Barta's bound for the XXZ model on a 16-site fragment of the square lattice

For 16 spins 1/2, H = Σ (SᵢˣSⱼˣ + SᵢʸSⱼʸ + 0.5 SᵢᶻSⱼᶻ) over 20 bonds: the path 6–7–…–10, 1–2, 1–4, 2–5, 3–4, 3–7, 4–5, 4–8, 5–9, 6–11, 7–12, 8–13, 10–14, 11–12, 12–13, 13–15, 15–16. Bound the lowest energy E with total Sᶻ = 0, and the step from E to the lowest energy with Sᶻ = 1.

Bounds are rounded outwards (lower ones down, upper ones up) unless marked “about”, and the stars' minima are rounded down. Errors and the step's range come from the printed bounds.

Rotating the sublattice {1,3,5,6,8,10,12,15} by π about z (Marshall) makes every exchange element −1/2, so E ≥ min Hψ/ψ for any ψ > 0 on the 12,870 configurations with 8 spins down. If a counts antiparallel bonds, ψ = 1 has Hψ/ψ = 2.5 − 0.75a. As a is at most 20 and averages 20×2×8×8/(16×15) = 32/3, −12.5 ≤ E ≤ −5.500.

Take ψ = tᵃ with t = 1.19. Exchanging an antiparallel bond's spins adds −½t^(the change in a) to the diagonal energy. The worst configuration at each a:
a | configurations | down spins of the worst | Hψ/ψ
20 | 2 | {1,3,5,6,8,10,12,15} | −2.5 − ½(2t⁻¹ + 2t⁻² + 4t⁻³ + 6t⁻⁴ + 4t⁻⁵ + 2t⁻⁶) ≥ −7.920
19 | 4 | {1,3,5,6,8,12,14,15} | −2.25 − ½(t + t⁻¹ + 3t⁻² + 4t⁻³ + 5t⁻⁴ + 3t⁻⁵ + 2t⁻⁶) ≥ −7.739
18 | 6 | {2,3,5,6,8,10,12,15} | −2 − ½(t² + 3t⁻¹ + 3t⁻² + 3t⁻³ + 4t⁻⁴ + 3t⁻⁵ + t⁻⁶) ≥ −7.720
17 | 48 | {2,3,4,6,9,12,14,15} | −1.75 − ½(2 + 4t⁻¹ + 5t⁻² + 5t⁻³ + t⁻⁴) ≥ −7.929
16 | 142 | {2,4,7,8,9,11,14,15} | −1.5 − ½(t³ + 6t⁻¹ + 7t⁻² + 2t⁻³) ≥ −7.929
15 | 292 | {1,3,5,7,9,11,14,15} | −1.25 − ½(2t + 2 + 7t⁻¹ + 4t⁻²) ≥ −7.794
14 | 634 | {2,3,7,8,9,11,14,15} | −1 − ½(2t² + 2t + 3 + 6t⁻¹ + t⁻²) ≥ −7.981
13 | 1292 | {1,5,6,7,9,10,12,15} | −0.75 − ½(t³ + 2t² + 2t + 3 + 4t⁻¹ + t⁻²) ≥ −7.733
12 | 1926 | {1,2,3,7,9,10,12,15} | −0.5 − ½(4t² + 4t + 2 + 2t⁻¹) ≥ −7.553
11 | 2368 | {2,3,5,7,9,10,12,15} | −0.25 − ½(2t³ + 4t² + 2t + 1 + 2t⁻¹) ≥ −7.298
10 | 2390 | {1,2,6,7,8,13,14,15} | −½(2t³ + 5t² + 3t) ≥ −7.011
9 | 1888 | {1,2,7,8,9,10,12,13} | 0.25 − ½(t⁴ + 2t³ + 4t² + 2t) ≥ −6.461
8 | 1072 | {2,5,9…13,15} | 0.5 − ½(2t⁵ + 2t³ + 2t² + 2t) ≥ −6.178
7 | 532 | {1,3,4,7,8,12,13,14} | 0.75 − ½(2t⁵ + t⁴ + 2t³ + t² + t) ≥ −5.628
6 | 210 | {3…10} | 1 − ½(2t⁵ + t⁴ + t³ + t² + t) ≥ −4.535
5 | 52 | {6…13} | 1.25 − ½(t⁶ + 2t⁴ + t³ + t) ≥ −3.613
4 | 8 | {1…5,7,8,9} | 1.5 − ½(t⁵ + 2t³ + t²) ≥ −2.087
3 | 4 | {1…5,9,10,14} | 1.75 − ½(2t⁴ + t³) ≥ −1.098
So E ≥ −7.981. Raising t worsens the row a = 14, and lowering it a = 17. Numerically, those values of a hold 17% and 7.5% of the true state's weight.

For comparison, a star of d bonds with Sᶻ = m has its lowest level at −Δ/4 − ½√((d+1)²/4 + (Δ² − 1)m²) if |m| ≤ (d − 1)/2, where Δ = 0.5 is the zz coupling. Its polarized states, at Δd/4, lie higher. H is the sum of the stars of 2, 3 and 4 bonds around {1,3,5,6,8,10,12,15}, with the minima −0.125 − ½√(1.5² − 0.75×0.5²), −0.125 − 4/4 and −0.125 − ½√(2.5² − 0.75×0.5²), so E ≥ −5×0.844 − 2×1.125 − 1.357 = −7.827.

The eigenvector certifies −6.95061 ≤ E ≤ −6.95060. Barta's and Rayleigh's bounds, each optimized, with parameters counted after symmetry and errors relative to that upper end:
  tᵃ (1 parameter): −7.978 (15%) and −6.512 (6.3%)
  a factor per bond (10 parameters, 0.2 s): −7.517 (8.1%) and −6.786 (2.4%)
  + pairs at distance 2 (25 parameters, 0.8 s): −7.289 (4.9%) and −6.909 (0.60%)
  + all pairs (55 parameters, 2 s): −7.130 (2.6%) and −6.9431 (0.11%)
Rayleigh's best t is about 1.316, and at its unrounded value Barta's bound is about −8.9.

With 7 spins down, such functions give [−7.007, −6.732]. So by them alone the step lies between −7.007 + 6.9431 = −0.0639 and −6.732 + 7.13 = 0.398, which doesn't even show its sign. That sector's eigenvector certifies [−6.74637, −6.74636], and the two eigenvectors narrow the difference to [0.20423, 0.20425].